Two qubits with ZZ coupling, and one mode with transverse coupling

With Pauli matrices X, Y, Z and an untruncated oscillator a, in units of a's quantum,
H = 0.25Z₁ + 0.5Z₂ − 0.25Z₁Z₂ + a†a + 0.5(X₁ + X₂)(a + a†).
Bound the ground energy E from below, by sums of squares and by constraints on the ground state's moments.

Bounds are rounded outwards (lower ones down, upper ones up). Gaps and percentages come from the printed numbers, unless stated otherwise.

H is real and commutes with Z₁Z₂(−1)^(a†a). A Ritz state with up to 10 quanta gives E ≤ −1.36421630, which is S ≈ 0.364 below the uncoupled level at −1.000. Dropping the square A†A with A = 0.5(X₁ + X₂) + a leaves −0.5 + 0.25Z₁ + 0.5Z₂ − 0.5X₁X₂ − 0.25Z₁Z₂, so E ≥ −1.6514, a gap of 0.79 S.

Any other squares A†A may be dropped too, if what remains acts on the qubits alone. Letting A combine a, a† and qubit operators of the same symmetry gives −1.4016, closing 87% of that gap. Further terms in A, the best pair first, with the runners-up in brackets:
X₁X₂a and X₁X₂a†: −1.3665, 99% closed (in their place, the pair with Z₁a would reach about −1.3771 and that with Z₁Z₂a −1.3783).
Z₂a and Z₂a†: −1.36440, 99.9% closed (in their place, the pair with iX₁Y₂a would reach about −1.36440 and that with Z₁a −1.36576).

Pruned and rounded, such a certificate is H = R + Σ Qᵢⱼvᵢ†vⱼ, with Q positive semidefinite and given by its lower triangle:
v = (X₁, iY₁, X₂, iY₂, a, a†, X₁X₂a, X₁X₂a†),
Q = [0.242; −0.143, 0.11; 0.246, −0.154, 0.317; −0.164, 0.128, −0.214, 0.176; 0.261, −0.127, 0.257, −0.161, 0.407; 0.151, −0.127, 0.186, −0.161, 0.117, 0.159; 0.184, −0.091, 0.242, −0.115, 0.11, 0.11, 0.349; −0.127, 0.091, −0.154, 0.115, −0.11, −0.11, −0.117, 0.085].
Expanding reproduces H's terms with oscillators, here up to adjoints:
X₁a: 0.261 + 0.151 + 0.242 − 0.154 = 0.5
X₂a: 0.184 − 0.127 + 0.257 + 0.186 = 0.5
a†a: 0.407 + 0.159 + 0.349 + 0.085 = 1
iY₁a: 0.127 − 0.127 = 0
iY₂a: 0.161 − 0.161 = 0
X₁Z₂a: 0.115 − 0.115 = 0
Z₁X₂a: 0.091 − 0.091 = 0
a²: 0.117 − 0.117 = 0
X₁X₂a²: −0.11 + 0.11 = 0
X₁X₂a†a: 2·0.11 − 2·0.11 = 0
What remains is R = −1.089 − 0.036Z₁ + 0.072Z₂ − 0.272X₁X₂ − 0.256Y₁Y₂ − 0.25Z₁Z₂, whose lowest eigenvalue gives E ≥ −1.379. This short version closes 95% of the first gap.

Allowing every A that is linear in the oscillator is the same as minimizing ⟨H⟩ over moments of degree 2 with all ⟨A†A⟩ ≥ 0, and gives −1.36438. An eigenstate also has ⟨[H, O]⟩ = 0, which that optimum violates. Of the most violated cases, these four gain most, with shares from unrounded bounds:
[H, X₁Z₂a] = −0.5Z₂ − 0.5iX₁Y₂ − 0.5iY₁a − X₁Z₂a + 0.5iY₁Z₂a − i(X₁Y₂a² + X₁Y₂a†a) has the mean −0.0069. Imposed alone, it closes 17% of what is left.
[H, Z₁X₂a] = −0.5Z₁ − 0.5iY₁X₂ − 0.5iY₂a − Z₁X₂a + iZ₁Y₂a − i(Y₁X₂a² + Y₁X₂a†a) has the mean 0.0071. Imposed alone, it closes 15% of what is left.
[H, iY₁a] = −0.5Z₁ − 0.5iY₁X₂ + 0.5X₁a − iY₁a − 0.5X₁Z₂a − Z₁a² − Z₁a†a has the mean −0.0069. Imposed alone, it closes 3.5% of what is left.
[H, iY₂a] = −0.5Z₂ − 0.5iX₁Y₂ + X₂a − iY₂a − 0.5Z₁X₂a − Z₂a² − Z₂a†a has the mean 0.0071. Imposed alone, it closes 3.4% of what is left.
A ground state has ⟨O†[H, O]⟩ ≥ 0 as well, since O cannot lower its energy. One case limits the fourth moment:
O = a²: ⟨X₁a†²a + X₂a†²a + 2a†²a²⟩ ≤ 0.

In the table O runs over the products whose commutator fits the degree, and ⟨Oᵢ†[H, Oⱼ]⟩ is a positive matrix.
constraints | moments | lower bound | gap/S | time
degree 2: squares | 27 | −1.36438 | 4.5e-4 | 10 ms
and [H, O] | 27 | −1.364236 | 5.4e-5 | 20 ms
and O†[H, O] | 27 | −1.3642197 | 9.3e-6 | 40 ms
degree 4: squares alone | 65 | −1.36438 | 4.5e-4 | 40 ms
and O†[H, O] for O = a² | 65 | −1.3642227 | 1.8e-5 | 30 ms
and [H, O] | 65 | −1.3642186 | 6.3e-6 | 40 ms
and O†[H, O] | 65 | −1.36421639* | 2.5e-7 | 0.1 s
*Proved, but the solver was too inaccurate to tell whether these constraints give more.
Squares of degree 4 alone gain nothing, as their quartic terms cannot cancel. The solver's residuals are bounded with the ground state's ‖aᵏψ‖ ≤ 1, which follows from taking those powers for O. Maximizing ⟨H⟩ under the last row's constraints gives E ≤ −1.3642162 with no trial state.

With ⟨H⟩ held below the Ritz bound, the sixth row encloses these moments of the equal mixture of ground states:
moment | first row's optimum (uncertified) | proved
⟨Z₁⟩ | −0.661 | [−0.6594, −0.6593]
⟨Z₂⟩ | −0.732 | [−0.7327, −0.7326]
⟨Z₁Z₂⟩ | 0.597 | [0.5964, 0.5965]
⟨X₁a⟩ | −0.582 | [−0.5826, −0.5824]
⟨X₂a⟩ | −0.536 | [−0.5344, −0.5342]
⟨a²⟩ | 0.559 | [0.5583, 0.5585]
⟨a†a⟩ | 0.433 | [0.4328, 0.4329]